Replacing the long-range repulsion in an 11-dot piece of the triangular lattice by a short-range lower bound

The dots, with one orbital each, lie on a triangular grid:

 1   2   3   4   5   6
   7       8       9
    10  11

The 14 nearest-neighbour bonds are 1–2–3–4–5–6, 10–11, 1–7, 2–7, 3–8, 4–8, 5–9, 6–9, 7–10 and 8–11. The Hamiltonian is H = −t Σ hᵢⱼ + U Σ nᵢ↑nᵢ↓ + Σ Vᵢⱼnᵢnⱼ, where hᵢⱼ = Σσ (c†ᵢσ cⱼσ + h.c.) hops along a bond. Here t = 1 and U = 12, so energies are in units of t. The last sum has each pair of dots once. At r spacings apart, Vᵢⱼ is 6/r rounded to 0.01.

E₀ is the lowest energy of this finite extended Hubbard model with three electrons. How much of the repulsion can a short-range model keep, while staying below it as an operator?

Bounds are rounded outwards (lower ones down, upper ones up), and the uniform repulsion W is rounded down. Errors come from the printed numbers.

Up to one-body terms the repulsion is ½Σᵢⱼ Vᵢⱼnᵢnⱼ, with Vᵢᵢ = U. Some of its rows are:
dot 1: 12.00, 6.00, 3.00, 2.00, 1.50, 1.20, 6.00, 2.27, 1.31, 3.00, 2.27
dot 2: 6.00, 12.00, 6.00, 3.00, 2.00, 1.50, 6.00, 3.46, 1.66, 3.46, 3.00
dot 3: 3.00, 6.00, 12.00, 6.00, 3.00, 2.00, 3.46, 6.00, 2.27, 3.00, 3.46
dot 4: 2.00, 3.00, 6.00, 12.00, 6.00, 3.00, 2.27, 6.00, 3.46, 2.27, 3.00
dot 5: 1.50, 2.00, 3.00, 6.00, 12.00, 6.00, 1.66, 3.46, 6.00, 1.73, 2.27
dot 6: 1.20, 1.50, 2.00, 3.00, 6.00, 12.00, 1.31, 2.27, 6.00, 1.38, 1.73

Put xᵢ = nᵢ − ρᵢ, with ρ = (0.41, 0.23, 0.18, 0.14, 0.22, 0.48, 0.29, 0.28, 0.3, 0.19, 0.28) rounded from the density of H's numerical ground state, so that Σxᵢ = 0; all eigenvalues below are on such neutral vectors. If V − W is positive semidefinite on them, dropping ½x·(V − W)x can only lower the energy. This is Onsager's argument, and it leaves the repulsion W and a one-body potential. The simpler model's ground state, tried in the full H, also gives an upper bound. A uniform on-site W can be as large as V's least eigenvalue, 3.906, whose charge pattern is (0.04, −0.46, 0.49, −0.19, 0.16, −0.06, 0.38, −0.32, −0.01, −0.35, 0.33). With W = 3.9, the dropped term's mean in H's numerical ground state is spread over V's eigenvectors as follows.

eigenvalue v | ⟨x²⟩ along it | ½(v − 3.9)⟨x²⟩
3.906 | 0.2346 | 0.001
4.021 | 0.2217 | 0.013
4.908 | 0.2710 | 0.137
5.454 | 0.3023 | 0.235
5.976 | 0.3569 | 0.370
6.971 | 0.2881 | 0.442
7.506 | 0.1993 | 0.359
12.636 | 0.1345 | 0.587
14.040 | 0.0590 | 0.299
21.130 | 0.0222 | 0.191

A small semidefinite program then chooses, for each of three ranges, a W that is positive semidefinite on neutral vectors and makes that mean nearly least, and V − W ⪰ 0 is checked exactly after rounding. The longest-ranged W is not shown. The table has each entry where some W isn't 0.

dot or pair | V | W on-site | W up to one bond
1 | 12.00 | 6.07 | 8.76
2 | 12.00 | 3.91 | 7.72
3 | 12.00 | 3.68 | 7.14
4 | 12.00 | 2.71 | 8.00
5 | 12.00 | 4.38 | 6.09
6 | 12.00 | 5.70 | 7.39
7 | 12.00 | 4.09 | 7.31
8 | 12.00 | 3.72 | 6.57
9 | 12.00 | 6.08 | 6.33
10 | 12.00 | 3.05 | 7.84
11 | 12.00 | 4.70 | 7.86
1–2 | 6.00 | 0 | 2.43
1–7 | 6.00 | 0 | 2.32
2–3 | 6.00 | 0 | 1.99
2–7 | 6.00 | 0 | 2.08
3–4 | 6.00 | 0 | 2.02
3–8 | 6.00 | 0 | 1.65
4–5 | 6.00 | 0 | 2.10
4–8 | 6.00 | 0 | 1.86
5–6 | 6.00 | 0 | 1.08
5–9 | 6.00 | 0 | 0.52
6–9 | 6.00 | 0 | 1.02
7–10 | 6.00 | 0 | 1.98
8–11 | 6.00 | 0 | 1.89
10–11 | 6.00 | 0 | 2.45

Each interacting model's energy is certified by Cholesky factorization in every spin sector, in about 0.03 s. The best determinant found gives 0.694, which is 0.213 above the last row's upper bound. Errors are measured from that bound, as shares of this correlation energy.

W | largest eigenvalue of V − W | dropped term's mean in H's state | Σ⟨nᵢ↑nᵢ↓⟩ in the simpler model | E₀ ≥ | E₀ ≤ | lower bound's error
none (Hartree) | 21.13 | 6.710 | 0.20 | −7.448 | 3.851 | 3723%
uniform on-site | 17.23 | 2.634 | 0.04 | −2.561 | 1.265 | 1428%
on-site | 16.39 | 1.946 | 0.04 | −2.022 | 1.632 | 1175%
up to one bond | 10.80 | 0.520 | 0.01 | −0.083 | 0.540 | 265%
up to two bonds | 4.66 | 0.197 | 0.005 | 0.277 | 0.487 | 96%
all of V | 0.00 | 0.000 | 0.004 | 0.480 | 0.481 | –

Cutting V off in the fluctuations x, while keeping the one-body potential, isn't safe. Taking U alone or U and the bonds' Vᵢⱼ as W leaves least eigenvalues of −8.09 and −9.04 in V − W, and gives energies of about 5.834 and 0.859, both above E₀.